Stability against breakup of charges (−1, +3, −2, −1) of masses (3, 2, 1.5, 1) in a plane

Four point charges move in a continuous plane, with H = Σ pᵢ²/2mᵢ + Σᵢ<ⱼ qᵢqⱼ/rᵢⱼ and ħ = 1. Particles 1 to 4 have charges −1, +3, −2, −1 and masses 3, 2, 1.5, 1. E is the bottom of the spectrum, at zero total momentum. Labels such as 12 name groups of particles. Is there a bound state, and by how much?

All bounds are rounded outwards (lower ones down, upper ones up). Percentages come from the printed numbers and, except the first trial function's, are rounded down.

By the HVZ theorem the continuum starts at the lowest breakup into two fragments. A trial energy proves binding only against lower bounds on those. A fragment with no attraction counts as 0, and a pair with attraction −g/r and ν = 1/mᵢ + 1/mⱼ has −2g²/ν. Triples are bounded below by a verified local energy (Barta) or by their pairs. Upper bounds come from Gaussians or from their own breakups. Rounded outwards:
12: g = 3, ν = 5/6, energy −21.6
23: g = 6, ν = 7/6, energy [−61.7143, −61.7142]
24: g = 3, ν = 1.5, energy −12
123: [−67.5789, −67.2986], at least 9.0% below its pair 23
124: [−28.8034, −28.6835], at least 32% below its pair 12
234: [−63.9386, −63.7021], at least 3.2% below its pair 23

The breakups are:
fragments | their charges | energy
123 + 4 | 0, −1 | [−67.5789, −67.2986]
234 + 1 | 0, −1 | [−63.9386, −63.7021]
14 + 23 | −2, +1 | [−61.7143, −61.7142]
124 + 3 | +1, −2 | [−28.8034, −28.6835]
12 + 34 | +2, −3 | −21.6
13 + 24 | −3, +2 | −12
134 + 2 | −4, +3 | 0
The lowest is 123 + 4.

A first trial function is exp(−Σ aᵢⱼrᵢⱼ²), with a₁₂ = 3.4, a₂₃ = 41, a₂₄ = 0.042 and the rest zero. Its kinetic energy is Σaν ≈ (3.4 × 5/6 + 41 × 7/6 + 0.042 × 1.5) ≈ 50.7. Each ⟨1/r⟩ is √(2π/Ω), where Ω is the pair's resistance in a network of conductances aᵢⱼ: Ω₁₂ = 0.2941, Ω₁₃ = 0.3185, Ω₁₄ = 24.10, Ω₂₃ = 0.02439, Ω₂₄ = 23.81, Ω₃₄ = 23.83. The potential energy is −3 × 4.622 + 2 × 4.442 + 0.5106 − 6 × 16.05 − 3 × 0.5137 + 2 × 0.5135 ≈ −101.3. The total, about −50.6, is 25% short of −67.5789.

Sums of such Gaussians, with every aᵢⱼ locally optimized as a random search adds terms, under a growing cap on their widths, give in ball arithmetic the upper bounds U. Margins are relative, and rounded down.
Gaussians | U | margin below −67.5789 | below −67.2986 (no proof) | seconds
1 | −51.08 | −24.5% | −24.1% | 0.06
3 | −63.04 | −6.72% | −6.33% | 0.2
8 | −66.65 | −1.38% | −0.964% | 0.5
20 | −67.2548 | −0.480% | −0.0651% | 1.2
60 | −67.3002 | −0.413% | 0.00237% | 2.4
200 | −67.3025 | −0.410% | 0.00579% | 9.1

The best U is 0.0039 below the fragments' own upper bound, but two upper bounds prove nothing. Binding stays unproved until 123 + 4 can be shown to lie above −67.3025. A separate splitting of H into triples gives E ≥ −68.29, so the binding energy is at most 0.992.

In the last trial state (⟨1/r⟩ is rounded so as to raise the energy, and ⟨r⟩ is uncertified):
pairs | qᵢqⱼ | ⟨1/r⟩ | ⟨r⟩ | ⟨r⟩ of the pair alone
12 | −3 | 9.9693 | 0.216 | 0.139
13 | +2 | 7.2598 | 0.237 | –
14 | +1 | 0.20426 | 12.3 | –
23 | −6 | 19.865 | 0.102 | 0.0972
24 | −3 | 0.21685 | 12.3 | 0.250
34 | +2 | 0.21139 | 12.3 | –